Comparing two shapes by bounds, starting from two C–H σ bonds and one lone pair of the molecule CON(N)O

The molecule CH₆N₂O₂ (SMILES CON(N)O, with its heavy atoms numbered from the left). Bond lengths in Å: C–H6, C–H8 1.09. We keep 6 electrons in 5 localized RHF/6-31G* orbitals, and freeze the other 36. Filled in the mean field: 1 = σ(C–H6), 2 = σ(C–H8), 3 = p(O2). Empty: 4 = σ*(C–H8), 5 = σ*(C–H6).
H = Σ h_pq E_pq + ½ Σ (pq|rs) (E_pq E_rs − δ_qr E_ps), where E_pq = a†_p↑ a_q↑ + a†_p↓ a_q↓. It is defined by these rounded integrals, in millihartree, with h_pq = h_qp and (pq|rs) = (qp|rs) = (rs|pq). Any others are small, and are set to zero.
h11 = −2753, h22 = −2741, h33 = −2432, h44 = −1869, h55 = −1869, h12 = −136, h14 = −42, h15 = −257, h23 = 68, h24 = −260, h25 = −43, h34 = 6, h35 = −1, h45 = −11
(11|11) = 701, (11|22) = 406, (11|33) = 287, (11|44) = 414, (11|55) = 639, (22|22) = 702, (22|33) = 285, (22|44) = 637, (22|55) = 416, (33|33) = 767, (33|44) = 293, (33|55) = 287, (44|44) = 629, (44|55) = 422, (55|55) = 635
(12|12) = 16, (14|14) = 20, (15|15) = 157, (23|23) = 2, (24|24) = 156, (25|25) = 20, (34|34) = 8, (45|45) = 21
(11|12) = 19, (11|14) = 8, (11|23) = −5, (11|24) = 95, (11|25) = 29, (11|34) = −10, (11|45) = 7, (22|12) = 19, (22|14) = 29, (22|15) = 96, (22|23) = 8, (22|25) = 7, (22|34) = −23, (22|45) = 6, (33|12) = −4, (33|14) = −8, (33|15) = 41, (33|23) = −8, (33|24) = 42, (33|25) = −7, (33|34) = 47, (33|45) = −13, (44|12) = 12, (44|14) = 20, (44|15) = 100, (44|23) = 7, (44|24) = −8, (44|25) = 3, (44|34) = −23, (55|12) = 12, (55|14) = 4, (55|15) = −9, (55|23) = −5, (55|24) = 101, (55|25) = 21, (55|34) = −10
(12|14) = 15, (12|15) = 8, (12|24) = 8, (12|25) = 15, (12|45) = 14, (14|15) = 4, (14|23) = 2, (14|24) = −4, (14|25) = 14, (14|45) = 18, (15|23) = −2, (15|24) = 41, (15|25) = −4, (15|34) = −3, (15|45) = −5, (23|24) = −11, (24|25) = 4, (24|34) = 6, (24|45) = −5, (25|45) = 18

H′ is for the same electrons at another shape. The molecule CH₆N₂O₂ (SMILES CON(N)O, with its heavy atoms numbered from the left), with its C–H8 bond stretched from 1.09 to 2.35 Å. Bond lengths in Å: C–H6 1.09. The orbitals are named as before.
H′ has the same form, plus the constant −1168 for the change in the energy of the nuclei and frozen electrons:
h11 = −2631, h22 = −1819, h33 = −2344, h44 = −1885, h55 = −1695, h12 = −24, h13 = 14, h14 = −19, h15 = −190, h23 = 118, h24 = −355, h25 = −29, h34 = −24, h35 = −2, h45 = −28
(11|11) = 713, (11|22) = 304, (11|33) = 292, (11|44) = 374, (11|55) = 645, (22|22) = 428, (22|33) = 233, (22|44) = 424, (22|55) = 297, (33|33) = 740, (33|44) = 302, (33|55) = 288, (44|44) = 468, (44|55) = 366, (55|55) = 638
(12|12) = 15, (14|14) = 24, (15|15) = 156, (23|23) = 6, (24|24) = 162, (25|25) = 12, (34|34) = 31, (45|45) = 19
(11|12) = −13, (11|13) = 2, (11|14) = −7, (11|15) = 14, (11|23) = −27, (11|24) = 129, (11|25) = 28, (11|34) = −20, (11|35) = −5, (22|12) = 19, (22|13) = −4, (22|14) = 18, (22|15) = 51, (22|23) = 3, (22|24) = −28, (22|25) = −4, (22|34) = −35, (22|35) = −2, (22|45) = 7, (33|12) = −3, (33|14) = −3, (33|15) = 40, (33|23) = −8, (33|24) = 72, (33|25) = −4, (33|34) = 100, (33|35) = 11, (33|45) = −10, (44|12) = 16, (44|13) = −4, (44|14) = 15, (44|15) = 82, (44|23) = −7, (44|24) = 28, (44|25) = −3, (44|34) = −30, (55|12) = −14, (55|13) = 2, (55|14) = −7, (55|15) = −12, (55|23) = −26, (55|24) = 126, (55|25) = 25, (55|34) = −19, (55|35) = −5, (55|45) = −5
(12|13) = −4, (12|14) = 18, (12|15) = 16, (12|24) = 4, (12|25) = 6, (12|34) = −3, (12|35) = −2, (12|45) = 12, (13|14) = −5, (13|15) = −4, (13|25) = −2, (13|45) = −3, (14|15) = 8, (14|24) = 5, (14|25) = 10, (14|34) = −2, (14|35) = −3, (14|45) = 17, (15|23) = −8, (15|24) = 43, (15|25) = −12, (15|34) = −9, (15|35) = 2, (15|45) = −7, (23|24) = −29, (23|34) = 2, (23|45) = 2, (24|25) = 8, (24|34) = 5, (24|45) = −8, (25|35) = −3, (25|45) = 13, (34|35) = 2, (35|45) = −3

The change of shape costs 205 if each singlet level is taken as its leading configuration's energy. Is its true cost above or below 102? Prove which, and then bound it from both sides. The answer is for these Hamiltonians, not the real molecule. The exact low levels and their states were computed first, by diagonalization. No proof relies on them, but they were used to pose the problem, and help to choose where to start, which bounds to try or keep and when to stop. A ket such as |22u0d⟩ is the normalized, spin-adapted configuration with those occupations n1, n2, …, where u and d are single electrons that raise and lower the running spin by ½ (Condon–Shortley phases, creators in orbital order). Numbers are shown rounded, so 0.00 need not be exactly zero, and bounds are rounded outwards. Any number whose inputs aren't all shown comes from unrounded values, and a list of the lowest or largest may stop within a tie.

Setting up
E₁ ≤ E₂ ≤ … are the levels of H on the 50 singlet configurations of 6 electrons.
Measure energies from ⟨22200|H|22200⟩ = 2h11 + 2h22 + 2h33 + (11|11) + (22|22) + (33|33) + 4(11|22) + 4(11|33) + 4(22|33) − 2(12|12) − 2(23|23) = −2·2753 − 2·2741 − 2·2432 + 701 + 702 + 767 + 4·406 + 4·287 + 4·285 − 2·16 − 2·2 = −9806. The mean field of |22200⟩, F_pq = h_pq + Σ_r n_r [(pq|rr) − ½(pr|rq)], has F11 = −682, F22 = −675, F33 = −523, F44 = 635, F55 = 638, F12 = −106, F23 = 58 and F45 = −19, with the rest at most 2 in size.
The lowest diagonal energies:
  |22200⟩ at 0
  ⟨22u0d|H|22u0d⟩ = F55 − F33 − (33|55) = 638 + 523 − 287 = 874 (p(O2) → σ*(C–H6))
  ⟨22ud0|H|22ud0⟩ = F44 − F33 − (33|44) + 2(34|34) = 635 + 523 − 293 + 2·8 = 881 (p(O2) → σ*(C–H8))
E′₁ ≤ E′₂ ≤ … are the levels of H′ on the 50 singlet configurations of 6 electrons. In the working for a level of H′, every H and integral refers to H′. The mean field of |22200⟩ in H′ has F11 = −741, F22 = −338, F33 = −560, F44 = 98, F55 = 597, F12 = −24, F13 = 8, F23 = 63 and F45 = −52, with the rest at most 1 in size.
The lowest diagonal energies:
  |22200⟩ at 205
  ⟨2u2d0|H′|2u2d0⟩ = 205 + F44 − F22 − (22|44) + 2(24|24) = 205 + 98 + 338 − 424 + 2·162 = 541 (σ(C–H8) → σ*(C–H8))
  ⟨20220|H′|20220⟩ = 205 + 2F44 − 2F22 + (22|22) + (44|44) − 4(22|44) + 2(24|24) = 205 + 2·98 + 2·338 + 428 + 468 − 4·424 + 2·162 = 601 (σ(C–H8)² → σ*(C–H8)²)

Second-order estimates
A configuration with coupling r that lies Δ higher should lower a state by the gain √(Δ²/4 + r²) − Δ/2 ≈ r²/Δ. Summed gains steer the work but prove nothing:
  E₁ from |22200⟩: 0 − 14 for |02202⟩ (r = 157, Δ = 1734) − 14 for |20220⟩ (r = 156, Δ = 1715) − 1.9 for |ud2ud⟩ (r = −55, Δ = 1565.5) − 1.7 for the rest = −32
  E′₁ from |22200⟩: 205 − 57.8 for |20220⟩ (r = 162, Δ = 396) − 13.7 for |02202⟩ (r = 156, Δ = 1759) − 3.1 for |ud2ud⟩ (r = −53, Δ = 915) − 4.7 for the rest = 126

So try to prove E′₁ − E₁ > 102, which takes a lower bound on E′₁ and an upper bound on E₁.

A trial state for E₁
Let ψ be the normalized lowest state in a trial space of selected configurations, with the mean μ (an upper bound), the residual r = (H − μ)ψ and the variance σ² = |r|². Select |22200⟩. Then μ = 0.0 and σ² = 55300. Each addition cancels its share of σ², but brings new residuals.
Candidates to add:
  |20220⟩ (σ(C–H8)² → σ*(C–H8)²): r = 156, Δ = 1715, gain 14, share 44%
  |uu2dd⟩: r = 47, Δ = 1844.5, gain 1.2, share 4%
  |ud2ud⟩: r = −55, Δ = 1565.5, gain 1.9, share 5%
  |02202⟩ (σ(C–H6)² → σ*(C–H6)²): r = 157, Δ = 1734, gain 14, share 45%
This step's goal is to bring the upper bound on E₁ below −16. Steps of one configuration were tried first, but the best falls short of that. Add |20220⟩ and |02202⟩, the best two of these for μ. Then μ = −27.95 and σ² = 6370.

A lower bound on E′₁
Gershgorin's theorem, with positive weights w, comes from a square (w_g c_f ± w_f c_g)² in the amplitudes of each two coupled configurations. Outside a chosen model space, it puts H above the diagonal matrix G_f = H_ff − R_f/w_f, with R_f = Σ |H_fg| w_g over the others outside. If the model space has m configurations, then by min-max level m + 1 is at least the lowest row G_f.
Take an empty model space. Equal weights give:
  |22200⟩: 205 − (162 to |20220⟩ + 156 to |02202⟩ + 57.2 to |uu2dd⟩ + 213.1 to 18 others) = −383.3
  |2u2d0⟩: 541 − (156 to |0u2d2⟩ + 77.8 to |20220⟩ + 76 to |u022d⟩ + 421.6 to 30 others) = −190
  |20220⟩: 601 − (162 to |22200⟩ + 156 to |00222⟩ + 82 to |202ud⟩ + 488 to 20 others) = −287
The other 47 rows are at least −225. So E′₁ ≥ −384. No weights can lift every row above a configuration's second-order energy, the lowest root of t = H_ff − Σ H_fg²/(H_gg − t), since each neighbour g needs w_g ≥ |H_fg| w_f/(H_gg − t). The lowest root, for |22200⟩, is t = 205 − 162²/(601 − t) − 156²/(1964 − t) − 53²/(1120 − t) − … = 129. To reach a target t, start at w = 1 and keep raising each weight to the first whole number above R_f/(H_ff − t).
Try the target t = 75. Five rows fall short, the worst needing 588/130 = 4.5 for |22200⟩, 731/466 = 1.6 for |2u2d0⟩ and 888/526 = 1.7 for |20220⟩. The weights settle at 25 for |22200⟩; 12 for |20220⟩; 6 for |2u2d0⟩; 4 for |22ud0⟩, |2ud20⟩, |ud2ud⟩ and |uu2dd⟩; 2 to 3 for 15 more; 1 elsewhere. For example:
  |22200⟩: 205 − (162·12 to |20220⟩ + 156·3 to |02202⟩ + 733 to 19 others)/25 = 79
  |20220⟩: 601 − (162·25 to |22200⟩ + 77.8·6 to |2u2d0⟩ + 1692 to 21 others)/12 = 84
So E′₁ ≥ 75.

Hence E′₁ − E₁ ≥ 75 + 27.9 = 102.9, which is above 102.

A trial state for E′₁
Select |22200⟩. Then μ = 205.0 and σ² = 59300.

A lower bound on E₂
Bounds on E₂, E₃, E₄ and E₅ were sought with four model spaces from a greedy search, and the one below was picked for a wide gap, favouring fewer states to follow.
Take |22200⟩ as the model space. Equal weights give:
  |22u0d⟩: 874 − (156 to |20u2d⟩ + 59 to |220ud⟩ + 53.7 to |2udud⟩ + 365.7 to 22 others) = 240
  |22ud0⟩: 881 − (157 to |02ud2⟩ + 101.8 to |22020⟩ + 55.9 to |u2dud⟩ + 375.6 to 22 others) = 190.7
The other 47 rows are at least 336. So E₂ ≥ 190. The lowest root, for |2u20d⟩, is t = 937 − 53²/(874 − t) − 86²/(995 − t) − 118²/(1757 − t) − … = 814. The true limit for weights is 737 (computed), the lowest level outside the model space if every coupling is made negative.
Take the target t = 700, which bisection finds to be the highest multiple of 50 that weights of up to 40 reach. Seven rows fall short, the worst needing 634/174 = 3.6 for |22u0d⟩, 690/181 = 3.8 for |22ud0⟩ and 600/237 = 2.5 for |2u20d⟩. The weights settle at 12 for |2u20d⟩; 10 for |22u0d⟩, |22ud0⟩ and |2u2d0⟩; 9 for |u22d0⟩ and |u220d⟩; 2 to 3 for 19 more; 1 elsewhere. For example:
  |22ud0⟩: 881 − (53·10 to |2u2d0⟩ + 157·2 to |02ud2⟩ + 826 to 23 others)/10 = 714
  |2u20d⟩: 937 − (86·9 to |u220d⟩ + 53·10 to |22u0d⟩ + 1372 to 23 others)/12 = 714
So E₂ ≥ 700. If the first level is E and the second is at least β > μ, then ⟨(H − E)(H − β)⟩ ≥ 0 gives Temple's bound E ≥ μ − σ²/(β − μ), whose last term is the loss. With β = 700, E₁ ≥ −27.95 − 6373/728 = −36.8. From here, aim for a window of at most 5 on E′₁ − E₁.

Now E′₁ − E₁ lies in [102.9, 241.8], whose width has 130 from E′₁ and 8.9 from E₁.

Improving the trial state for E′₁
Candidates to add:
  |20220⟩: r = 162, Δ = 396, gain 58, share 44%
  |uu2dd⟩: r = 57, Δ = 1201, gain 2.7, share 5.5%
  |ud2ud⟩: r = −53, Δ = 915, gain 3.1, share 5%
  |02202⟩ (σ(C–H6)² → σ*(C–H6)²): r = 156, Δ = 1759, gain 14, share 41%
Add |20220⟩ and |02202⟩, the best two of these for μ. Then μ = 135.33 and σ² = 12000.

A lower bound on E′₂
Bounds on E′₂, E′₃, E′₄ and E′₅ were sought with four model spaces from a greedy search, and the one below was picked for a wide gap, favouring fewer states to follow.
Take |22200⟩ as the model space. Equal weights give:
  |2u2d0⟩: 541 − (156 to |0u2d2⟩ + 78 to |20220⟩ + 76 to |u022d⟩ + 420 to 29 others) = −189
  |20220⟩: 601 − (156 to |00222⟩ + 82 to |202ud⟩ + 78 to |2u2d0⟩ + 410 to 19 others) = −125
  |22ud0⟩: 623 − (183.85 to |22020⟩ + 156 to |02ud2⟩ + 47 to |2ud20⟩ + 460.4 to 28 others) = −224.25
The other 46 rows are at least −53. So E′₂ ≥ −225. The lowest root, for |2u2d0⟩, is t = 541 − 78²/(601 − t) − 156²/(2300 − t) − 46²/(623 − t) − … = 450. The true limit for weights is 351 (computed).
Take the target t = 340, which bisection finds to be the highest multiple of 20 that weights of up to 99 reach. 10 rows fall short, the worst needing 730/201 = 3.6 for |2u2d0⟩, 726/261 = 2.8 for |20220⟩ and 847/283 = 3.0 for |22ud0⟩. The weights settle at 66 for |2u2d0⟩; 55 for |20220⟩; 42 for |22ud0⟩; 29 for |2ud20⟩; 18 for |2u20d⟩; 17 for |u22d0⟩; 16 for |ud2ud⟩; 2 to 15 for 37 more; 1 elsewhere. For example:
  |2u2d0⟩: 541 − (77.8·55 to |20220⟩ + 46·42 to |22ud0⟩ + 6948 to 30 others)/66 = 342
  |20220⟩: 601 − (78·66 to |2u2d0⟩ + 41·42 to |22ud0⟩ + 7456 to 20 others)/55 = 341
So E′₂ ≥ 340. With β = 340, E′₁ ≥ 135.33 − 12000/205 = 76.

Now E′₁ − E₁ lies in [103.9, 172.2], whose width has 59.4 from E′₁ and 8.9 from E₁.

Improving the trial state for E′₁
Candidates to add:
  |22020⟩: r = 0.94·31 − 0.33·6 = 27.2, Δ = 1448, gain 0.51, share 6%
  |2u2d0⟩: r = −0.33·78 − 0.94·1.4 = −27, Δ = 406, gain 1.8, share 6%
  |2ud20⟩: r = −0.3275·58 − 0.941·7.07 = −25.65, Δ = 612, gain 1.1, share 5.5%
  |202ud⟩ (σ(C–H8)² → σ*(C–H8) σ*(C–H6)): r = 0.328·82 + 0.94·11.3 = 37.5, Δ = 986, gain 1.4, share 12%
  |uu2dd⟩: r = 0.94·57 − 0.328·74 − 0.080·74 = 23.4, Δ = 1271, gain 0.43, share 5%
  |ud2ud⟩ (σ(C–H6) σ(C–H8) → σ*(C–H8) σ*(C–H6)): r = −0.94·53 + 0.33·19 + 0.080·19 = −42, Δ = 985, gain 1.8, share 15%
  |u022d⟩: r = −0.328·72 = −23.6, Δ = 1471, gain 0.38, share 5%
  |00222⟩ (σ(C–H6)² σ(C–H8)² → σ*(C–H8)² σ*(C–H6)²): r = −0.33·156 − 0.080·162 = −64, Δ = 2225, gain 1.8, share 34%
This step's goal is to bring the window on E′₁ below 2.3. Steps of up to six configurations were tried, but the best of each size falls short of that. Add all but |uu2dd⟩ and |u022d⟩, the best six of these for the window. Then μ = 126.2 and σ² = 2660. So E′₁ ≥ 126.24 − 2664/214 = 113.7.
The largest |r| are 21 on |u022d⟩, 17 on |ud202⟩ and 15 on |0u2d2⟩. Totals above each cut:
  above 20: one configuration, gain 0.31, share 17%
  above 10: nine configurations, gain 1.5, share 74%
  above 5: 18 configurations, gain 1.9, share 96%
  above 3: 23 configurations, gain 1.9, share 99%
This step's goal is to bring the window on E′₁ below 2.3. Of the cuts on |r| that were tried (20, 10 and 5), take the highest that meets the goal. Add all above 5, and then any whose new residuals are above it, which takes the trial space from nine to 29 configurations. Then μ = 124.22 and σ² = 107. So E′₁ ≥ 124.224 − 107/216 = 123.72.

Now E′₁ − E₁ lies in [151.62, 161.03], whose width has 0.51 from E′₁ and 8.9 from E₁.

Improving the trial state for E₁
Candidates to add:
  |ud220⟩: r = 0.089·137 + 0.992·5.7 = 18, Δ = 1780, gain 0.18, share 5%
  |uu2dd⟩ (σ(C–H6) σ(C–H8) → σ*(C–H8) σ*(C–H6)): r = 0.992·46.77 − 0.089·71 − 0.088·71 = 33.8, Δ = 1872, gain 0.61, share 18%
  |ud2ud⟩: r = −0.992·55 + 0.089·13 + 0.088·13 = −52.3, Δ = 1593, gain 1.7, share 43%
  |00222⟩ (σ(C–H6)² σ(C–H8)² → σ*(C–H8)² σ*(C–H6)²): r = −0.089·157 − 0.088·156 = −27.7, Δ = 3475, gain 0.22, share 12%
This step's goal is to bring the window on E₁ below 4.1. Steps of one configuration were tried first, but the best falls short of that. Add |ud2ud⟩ and |00222⟩, the best two of these for the window. Then μ = −29.92 and σ² = 2260. So E₁ ≥ −29.916 − 2260/730 = −33.02. Choosing by gain gives μ = −30.036, σ² = 2460, E₁ ≥ −33.41.

Result
The states that were shown but not kept give E₁ ≤ −30.03.
E′₁ lies in [123.72, 124.23] and E₁ lies in [−33.02, −30.03]. So the change in energy, E′₁ − E₁, is between 123.72 + 30.03 = 153.75 and 124.23 + 33.02 = 157.25, or in [403, 413] kJ/mol. Diagonalization gives E′₁ − E₁ = 155.30 (computed). The diagonal energies of |22200⟩ in H′ and |22200⟩ in H alone give 205, which is too high by at least 47.